One electron on the bare nuclei of C₄H₄N₂O₂ (SMILES O=[N+]([O-])c1ccc[nH]1)

The 12 nuclei of C₄H₄N₂O₂ are fixed by this idealized Z-matrix, in bohr and degrees:
O1
N2 O1 2.35
O3 N2 2.35 O1 127
C4 N2 2.7 O1 117 O3 180
C5 C4 2.6 N2 130 O1 0
C6 C5 2.7 C4 106 N2 180
C7 C6 2.6 C5 108 C4 0
N8 C7 2.6 C6 108 C5 0
H9 C5 2.05 C4 126 N2 0
H10 C6 2.05 C5 127 C4 180
H11 C7 2.05 C6 131 C5 180
H12 N8 1.9 C4 125 N2 0
One nonrelativistic electron in ℝ³ has H = −½Δ − Σ Zᵢ/rᵢ in atomic units. We enclose the deepest levels of this ion, C₄H₄N₂O₂⁵⁷⁺.

Bounds are rounded outwards (lower ones down, upper ones up). Percentages come from the printed numbers.

Near a nucleus Z, the other 11 attract by Φ + U₁ + U₂ + …, where the multipole Uₗ has the angular mean square (Mₗrˡ)²/(2l+1), so M₁ is the field. Its 1s level should be near e = −Z²/2 − Φ. Distances are shown rounded, but all sums use them unrounded.
O1: Φ = 7/2.35 + 8/4.21 + 6/4.31 + 6/5.44 + 6/7.995 + 6/8.52 + 7/6.68 + 1/5.29 + 1/9.70 + 1/10.5 + 1/7.43 ≈ 10.401, so e ≈ −42.401. The fields, 1.3 from N2, 0.45 from O3, 0.32 from C4, 0.20 from C5 and 7 more, combine to M₁ = 2.37; M₂ = 0.678 and M₃ = 0.244.
N2: Φ = 2×8/2.35 + 6/2.7 + 6/4.80 + 6/6.90 + 6/6.78 + 7/4.60 + 1/5.56 + 1/8.83 + 1/8.58 + 1/5.12 ≈ 14.161, so e ≈ −38.661. The fields, 1.4 from O1, 1.4 from O3, 0.82 from C4, 0.33 from N8 and 7 more, combine to M₁ = 0.390; M₂ = 0.905 and M₃ = 0.505.
O3: Φ = 8/4.21 + 7/2.35 + 6/4.29 + 6/6.78 + 6/8.42 + 6/7.61 + 7/5.05 + 1/7.82 + 1/10.5 + 1/9.06 + 1/4.65 ≈ 10.600, so e ≈ −42.600. The fields, 1.3 from N2, 0.45 from O1, 0.33 from C4, 0.27 from N8 and 7 more, combine to M₁ = 2.37; M₂ = 0.664 and M₃ = 0.241.
C4: Φ = 8/4.31 + 7/2.7 + 8/4.29 + 6/2.6 + 6/4.23 + 6/4.22 + 7/2.60 + 1/4.15 + 1/6.22 + 1/6.16 + 1/4.000 ≈ 14.973, so e ≈ −32.973. The fields, 1.0 from N8, 0.96 from N2, 0.89 from C5, 0.44 from O3 and 7 more, combine to M₁ = 0.310; M₂ = 0.796 and M₃ = 0.308.
C5: Φ = 8/5.44 + 7/4.80 + 8/6.78 + 6/2.6 + 6/2.7 + 6/4.29 + 7/4.24 + 1/2.05 + 1/4.26 + 1/6.31 + 1/6.06 ≈ 12.734, so e ≈ −30.734. The fields, 0.89 from C4, 0.82 from C6, 0.39 from N8, 0.33 from C7 and 7 more, combine to M₁ = 1.76; M₂ = 0.549 and M₃ = 0.228.
C6: Φ = 8/7.995 + 7/6.90 + 8/8.42 + 6/4.23 + 6/2.7 + 6/2.6 + 7/4.21 + 1/4.28 + 1/2.05 + 1/4.24 + 1/6.04 ≈ 11.700, so e ≈ −29.700. The fields, 0.89 from C7, 0.82 from C5, 0.40 from N8, 0.33 from C4 and 7 more, combine to M₁ = 1.86; M₂ = 0.512 and M₃ = 0.226.
C7: Φ = 8/8.52 + 7/6.78 + 8/7.61 + 6/4.22 + 6/4.29 + 6/2.6 + 7/2.6 + 1/6.28 + 1/4.13 + 1/2.05 + 1/4.03 ≈ 11.981, so e ≈ −29.981. The fields, 1.0 from N8, 0.89 from C6, 0.34 from C4, 0.33 from C5 and 7 more, combine to M₁ = 1.94; M₂ = 0.554 and M₃ = 0.263.
N8: Φ = 8/6.68 + 7/4.60 + 8/5.05 + 6/2.60 + 6/4.24 + 6/4.21 + 6/2.6 + 1/6.22 + 1/6.18 + 1/4.06 + 1/1.9 ≈ 12.859, so e ≈ −37.359. The fields, 0.89 from C4, 0.89 from C7, 0.34 from C6, 0.33 from C5 and 7 more, combine to M₁ = 1.60; M₂ = 0.593 and M₃ = 0.252.

Cutting space into disjoint balls and their exterior, with Neumann conditions, lowers every level. For a nucleus alone in a ball of radius d, the slopes of hydrogen's regular s and p solutions at Zd give floors, in units of Z²: O (d = 0.7) has its first two levels above −0.503×64 and −0.181×64; N (d = 0.8) has its first two levels above −0.503×49 and −0.181×49; C (d = 0.9) has its first two levels above −0.504×36 and −0.183×36; H (d = 0.5) has no level under −3.056. In N2's ball the others attract by at most Σ Z/(distance − 0.8) ≈ 2×8/1.55 + 6/1.9 + 6/4.004 + 6/6.10 + 6/5.98 + 7/3.80 + 1/4.76 + 1/8.03 + 1/7.78 + 1/4.32, which rounds up to 19.6. The exterior's potential is harmonic, so it is lowest on some ball's surface. For each ball, here are that attraction, the floors under its first two levels, and the floor under the potential on its surface.
ball | others | first | second | surface
O1 | 12.8 | −45.0 | −24.4 | −24.3
N2 | 19.6 | −44.3 | −28.5 | −28.4
O3 | 13.1 | −45.3 | −24.7 | −24.6
C4 | 20.9 | −39.1 | −27.5 | −27.6
C5 | 17.2 | −35.4 | −23.8 | −23.9
C6 | 15.8 | −34.0 | −22.4 | −22.5
C7 | 16.4 | −34.6 | −23.0 | −23.1
N8 | 16.9 | −41.6 | −25.8 | −25.7
H12 (the worst H) | 15.7 | −18.8 | – | −17.7
So at most 8 levels lie under ρ = −28.5, set by N2's second level, and the ground energy is at least −45.3, against −1682 for the united atom.

With that count, Temple's lower bound lies about σ²/(−28.5 − e) under the energy of a trial function with variance σ². A plain 1s has σ² ≈ M₁²/Z² + 9M₂²/2Z⁴ + 45M₃²/Z⁶. The factor 1 + Σ Uₗ(1/(lZ²) + r/((l+1)Z)), over l ≤ L, cancels those multipoles and gains about 9M₁²/4Z⁴ + 15M₂²/2Z⁶ + 525M₃²/8Z⁸.
O1: σ² ≈ 2.37²/64 + 0.678²/910 + 0.244²/5825 ≈ 0.088, and with every remainder bounded it is at most 0.089, costing 0.089/13.9 = 0.0064. Polarizing gains 0.0031 + 1.3×10⁻⁵ + 2.3×10⁻⁷, and leaves σ² ≤ 0.00084, 9.2×10⁻⁵, 7.6×10⁻⁵ for L = 1, 2, 3.
N2: σ² ≈ 0.390²/49 + 0.905²/534 + 0.505²/2614 ≈ 0.0047, and with every remainder bounded it is at most 0.0049, costing 0.0049/10.2 = 0.00048. Polarizing gains 0.00014 + 5.2×10⁻⁵ + 2.9×10⁻⁶, and leaves σ² ≤ 0.0017, 0.00012, 6.3×10⁻⁶ for L = 1, 2, 3.
O3: σ² ≈ 2.37²/64 + 0.664²/910 + 0.241²/5825 ≈ 0.088, and with every remainder bounded it is at most 0.089, costing 0.089/14.1 = 0.0063. Polarizing gains 0.0031 + 1.3×10⁻⁵ + 2.3×10⁻⁷, and leaves σ² ≤ 0.00081, 9.1×10⁻⁵, 7.5×10⁻⁵ for L = 1, 2, 3.
C4: σ² ≈ 0.310²/36 + 0.796²/288 + 0.308²/1037 ≈ 0.0050, and with every remainder bounded it is at most 0.0051, costing 0.0051/4.47 = 0.0011. Polarizing gains 0.00017 + 0.00010 + 3.7×10⁻⁶, and leaves σ² ≤ 0.0024, 0.00012, 1.3×10⁻⁵ for L = 1, 2, 3.
C5: σ² ≈ 1.76²/36 + 0.549²/288 + 0.228²/1037 ≈ 0.087, and with every remainder bounded it is at most 0.088, costing 0.088/2.23 = 0.039. Polarizing gains 0.0054 + 4.8×10⁻⁵ + 2.0×10⁻⁶, and leaves σ² ≤ 0.0018, 0.00033, 0.00026 for L = 1, 2, 3.
C6: σ² ≈ 1.86²/36 + 0.512²/288 + 0.226²/1037 ≈ 0.097, and with every remainder bounded it is at most 0.098, costing 0.098/1.20 = 0.082. Polarizing gains 0.0060 + 4.2×10⁻⁵ + 2.0×10⁻⁶, and leaves σ² ≤ 0.0017, 0.00037, 0.00031 for L = 1, 2, 3.
C7: σ² ≈ 1.94²/36 + 0.554²/288 + 0.263²/1037 ≈ 0.11, and with every remainder bounded it is at most 0.11, costing 0.11/1.48 = 0.074. Polarizing gains 0.0065 + 4.9×10⁻⁵ + 2.7×10⁻⁶, and leaves σ² ≤ 0.0020, 0.00046, 0.00037 for L = 1, 2, 3.
N8: σ² ≈ 1.60²/49 + 0.593²/534 + 0.252²/2614 ≈ 0.053, and with every remainder bounded it is at most 0.054, costing 0.054/8.86 = 0.0061. Polarizing gains 0.0024 + 2.2×10⁻⁵ + 7.2×10⁻⁷, and leaves σ² ≤ 0.00084, 8.0×10⁻⁵, 5.0×10⁻⁵ for L = 1, 2, 3.

Lehmann's method treats the 8 functions together: if (H−λ)(H−ρ) is negative on the span of m of them, m levels lie between λ and ρ. Terms between sites are bounded by Cauchy–Schwarz. This and Ritz's upper bounds take 1.1 s of interval arithmetic. The table has each level's enclosure without polarization, its widths before rounding as L grows, and the best enclosure.
level | near | L=0 | widths at L=1, 2, 3 | best | width/Φ
1 | O3 | [−42.6059, −42.5995] | 6×10⁻⁵, 6×10⁻⁶, 5×10⁻⁶ | [−42.602665, −42.602660] | 5×10⁻⁵%
2 | O1 | [−42.4072, −42.4007] | 6×10⁻⁵, 6×10⁻⁶, 5×10⁻⁶ | [−42.403871, −42.403865] | 6×10⁻⁵%
3 | N2 | [−38.66173, −38.66125] | 0.0002, 1×10⁻⁵, 7×10⁻⁷ | [−38.6614536, −38.6614528] | 6×10⁻⁶%
4 | N8 | [−37.3646, −37.3585] | 9×10⁻⁵, 8×10⁻⁶, 5×10⁻⁶ | [−37.361003, −37.360997] | 5×10⁻⁵%
5 | C4 | [−32.9744, −32.9731] | 0.0005, 3×10⁻⁵, 3×10⁻⁶ | [−32.973445, −32.973441] | 3×10⁻⁵%
6 | C5 | [−30.774, −30.733] | 0.0008, 0.0001, 0.0001 | [−30.7395, −30.7393] | 0.002%
7 | C7 | [−30.054, −29.981] | 0.001, 0.0003, 0.0002 | [−29.9880, −29.9877] | 0.003%
8 | C6 | [−29.782, −29.699] | 0.001, 0.0003, 0.0002 | [−29.7060, −29.7057] | 0.003%

The O levels spread over at least 0.198, from O3 up to O1. The N levels spread over at least 1.30, from N2 up to N8. The C levels spread over at least 3.26, from C4 up to C6. To more digits C7's e is in [−29.9810738, −29.9810737], so level 7 lies between 0.00662 and 0.00693 below it. The balls' −45.3 was 6.3% too low.